Inner projections for two electrons on a sphere

Two electrons on the surface of a sphere in ℝ³ have H = −½(∇₁² + ∇₂²) + V, with V = 3/r along the chord r, for unit radius. For a radius of 3 bohr the energy is E/9 hartree. E is the lowest level of symmetry ³P°, whose states are functions of r times z₁ − z₂.

Bounds are rounded outwards (lower ones down, upper ones up). Gaps come from the printed numbers.

Write the state as f(r) times the free state with orbital momenta 0 and 1. On f, H = 1 + K + V, and means ⟨…⟩ have the weight r³ on [0, 2]. Here Krᵏ = ¼k(k + 4) rᵏ − k(k + 2) rᵏ⁻², so Kr = −3/r + (5/4)r and Kr² = −8 + 3r². Its levels are 0, 3, 8, … ⟨Krᵏ⟩ = 0 and ⟨r⟩ = 8/5 give ⟨r⁻¹⟩ = 2/3, ⟨r²⟩ = 8/3, ⟨r³⟩ = 32/7, ⟨r⁴⟩ = 8 and ⟨r⁵⟩ = 128/9.

Schwarz's inequality gives V ≥ |g⟩⟨g|/⟨g²/V⟩ for any g. Choosing g = (K − ε)f makes this weaker repulsion solvable: it lifts as many of K's levels above ε as the quadratic form G = ⟨fg⟩ + ⟨g²/V⟩ has negative directions. Try f = 1 + r, with Kf = −3/r + (5/4)r and 1/V = r/3:
⟨f²⟩ = ⟨1 + 2r + r²⟩ = 1 + 16/5 + 8/3 = 103/15
⟨f Kf⟩ = ⟨−3/r − 3 + (5/4)r + (5/4)r²⟩ = −2 − 3 + 2 + 10/3 = 1/3
⟨rf²⟩ = ⟨r + 2r² + r³⟩ = 8/5 + 16/3 + 32/7 = 1208/105
⟨rf Kf⟩ = ⟨−3 − 3r + (5/4)r² + (5/4)r³⟩ = −3 − 24/5 + 10/3 + 40/7 = 131/105
⟨r(Kf)²⟩ = ⟨9/r − (15/2)r + (25/16)r³⟩ = 6 − 12 + 50/7 = 8/7.
So G ≈ 0.71429 − 7.6984ε + 3.8349ε², negative from 0.098 to 1.910. Hence E − 1 ≥ 1.909. This f has the exact cusp, so (K + V)f = 3 + (5/4)r, with mean 1.91262 and variance 0.00693. Temple's bound with the free level 3 is 1.906.

At ε = 1.91, one level must be lifted:
f = 1 + 1.1r + 0.097r²
g = −3.3/r − 2.686 − 0.726r + 0.10573r²
⟨fg⟩ ≈ ⟨−3.3/r − 6.316 − 4.0007r − 0.95341r² + 0.045881r³ + 0.010256r⁴⟩ ≈ −17.1678
⟨g²/V⟩ ≈ ⟨3.63/r + 5.9092 + 4.0021r + 1.0674r² − 0.013635r³ − 0.051173r⁴ + 0.0037263r⁵⟩ ≈ 17.1602.
G ≈ −0.0076 < 0, so E − 1 ≥ 1.91. Bazley's projection on 1, 2, 4, 8 and 16 of K's eigenfunctions gives 1.875, 1.9052, 1.90993, 1.91068 and 1.910798.

Building f from the first n of 1, r, r², …, with Rayleigh–Ritz in the same, encloses E − 1. Gaps are relative to V's shift of this level, about 1.91.
n | lower | upper | gap | time
2 | 1.91044 | 1.91102 | 0.030% | 10 ms
3 | 1.9108138 | 1.9108159 | 0.00011% | 10 ms
4 | 1.910815415 | 1.910815439 | 1.3×10⁻⁶% | 10 ms
So 2.910815415 ≤ E ≤ 2.910815439.